The spectral gap from a supersymmetric partner

(a) On the line let W = −(1/4) tanh³x + 3 tanh x + 1/4 and H₋ = −d²/dx² + W² − W′. Its gap Δ is the slowest relaxation rate of the diffusion dX = −2W(X)dt + √2·dB. Bound Δ.
(b) As in (a), with W = −(1/4) tanh³x + 3 tanh x + 3/4.

Bounds are rounded outwards (lower ones down, upper ones up). Percentages come from the rounded numbers as printed.

(a) With Q = d/dx + W, H₋ = Q†Q annihilates the normalizable exp(−∫W). QQ† has the same spectrum without that zero, so Δ is the lowest level of H = QQ† = −d²/dx² + V, with V = W² + W′. Put t = tanh x ∈ (−1, 1), so that t′ = 1 − t² and V = t⁶/16 − 3t⁴/4 − t³/8 + 21t²/4 + 3t/2 + 49/16, which tends to 25/4 on the left and 9 on the right.

The Bakry–Émery bound Δ ≥ inf 2W′ says nothing, as 2W′ = 3t⁴/2 − 15t²/2 + 6 gets down to 0.

For real w(x), integrating ‖ψ′ + wψ‖² by parts gives H = A†A + U, with A = d/dx + w and U = V + w′ − w². As A†A ≥ 0, Δ ≥ inf U, and a number lies under U if the difference can be written with no negative term.

With w = at, U = t⁶/16 − 3t⁴/4 − t³/8 + (−a² − a + 21/4)t² + 3t/2 + a + 49/16, and inf U is largest near a = 1.44. For w = 4t/3,
  w′ = 4/3 − 4t²/3 and w² = 16t²/9
  U = t⁶/16 − 3t⁴/4 − t³/8 + 77t²/36 + 3t/2 + 211/48
  U − 49/12 = (t + 1/3)²[(1/16)t²(t − 1/3)² + (t + 1)(119/108 − 53t/72) + 971/1296] + (1/8)(t + 73/81)² + 139/26244 ≥ 0
so Δ ≥ 49/12 > 4.083.

No orthogonality is needed for an upper bound on the partner. Take ψ = φ = e^(−x/2) sech²x, so that ψ′/φ = −2t − 1/2. Averaging over the normalized φ², (n + 4)⟨tⁿ⁺¹⟩ = n⟨tⁿ⁻¹⟩ − ⟨tⁿ⟩, so ⟨t⟩ = −1/4, ⟨t²⟩ = 1/4, ⟨t³⟩ = −1/8, ⟨t⁴⟩ = 1/8 and ⟨t⁶⟩ = 5/64. Then
  kinetic = ⟨4t² + 2t + 1/4⟩ = 1 − 1/2 + 1/4 = 3/4
  potential = ⟨t⁶/16 − 3t⁴/4 − t³/8 + 21t²/4 + 3t/2 + 49/16⟩ = 5/1024 − 3/32 + 1/64 + 21/16 − 3/8 + 49/16 = 4021/1024
and Δ ≤ 3/4 + 4021/1024 = 4789/1024 < 4.677.

So 4.083 ≤ Δ ≤ 4.677, a gap of 13% of Δ itself. Numerically (uncertified) Δ ≈ 4.6622. On the same scale the lower bound misses it by 12%, and the upper by 0.32%.

(b) Put t = tanh x ∈ (−1, 1), so that t′ = 1 − t² and V = t⁶/16 − 3t⁴/4 − 3t³/8 + 21t²/4 + 9t/2 + 57/16, which tends to 4 on the left and 49/4 on the right.

The Bakry–Émery bound Δ ≥ inf 2W′ says nothing, as 2W′ = 3t⁴/2 − 15t²/2 + 6 gets down to 0.

With w = at², U = t⁶/16 − (a² + 3/4)t⁴ − (2a + 3/8)t³ + 21t²/4 + (2a + 9/2)t + 57/16, and inf U is largest near a = −0.907. For w = −3t²/4,
  w′ = 3t³/2 − 3t/2 and w² = 9t⁴/16
  U = t⁶/16 − 21t⁴/16 + 9t³/8 + 21t²/4 + 3t + 57/16
  U − 37/12 = (t + 1/3)²[(1/16)t²(t − 1/3)² + (t + 1)(1421/432 − 187t/144) + 3451/6480] + (11/45)(t + 17/36)² ≥ 0
so Δ ≥ 37/12 > 3.0833.

With w = bt + a, U = t⁶/16 − 3t⁴/4 − 3t³/8 + (−b² − b + 21/4)t² + (9/2 − 2ab)t − a² + b + 57/16, and inf U is largest near a = 1.19 and b = 1.69. For w = 33t/20 + 23/20,
  w′ = 33/20 − 33t²/20 and w² = 1089t²/400 + 759t/200 + 529/400
  U = t⁶/16 − 3t⁴/4 − 3t³/8 + 351t²/400 + 141t/200 + 389/100
  U − 15/4 = (t + 1)[(t + 2/5)²[(t + 1)(1 − t)(9/80 − t/16) + (88/125 − 109t/200)] + (9t/1000 + 117/12500)] ≥ 0
so Δ ≥ 15/4 = 3.75.

Take ψ = φ = e^(−5x/4) (sech x)^(7/4), so that ψ′/φ = −7t/4 − 5/4. Averaging over the normalized φ², (n + 7/2)⟨tⁿ⁺¹⟩ = n⟨tⁿ⁻¹⟩ − (5/2)⟨tⁿ⟩, so ⟨t⟩ = −5/7, ⟨t²⟩ = 13/21, ⟨t³⟩ = −125/231, ⟨t⁴⟩ = 1483/3003 and ⟨t⁶⟩ = 21635/51051. Then
  kinetic = ⟨49t²/16 + 35t/8 + 25/16⟩ = 91/48 − 25/8 + 25/16 = 1/3
  potential = ⟨t⁶/16 − 3t⁴/4 − 3t³/8 + 21t²/4 + 9t/2 + 57/16⟩ = 21635/816816 − 1483/4004 + 125/616 + 13/4 − 45/14 + 57/16 = 705983/204204
and Δ ≤ 1/3 + 705983/204204 < 3.7906.

So 3.7500 ≤ Δ ≤ 3.7906, a gap of 1.1% of Δ itself. Numerically (uncertified) Δ ≈ 3.78998. On the same scale the lower bounds 3.0833 and 3.7500 miss it by 19% and 1.1%, and the upper by 0.016%.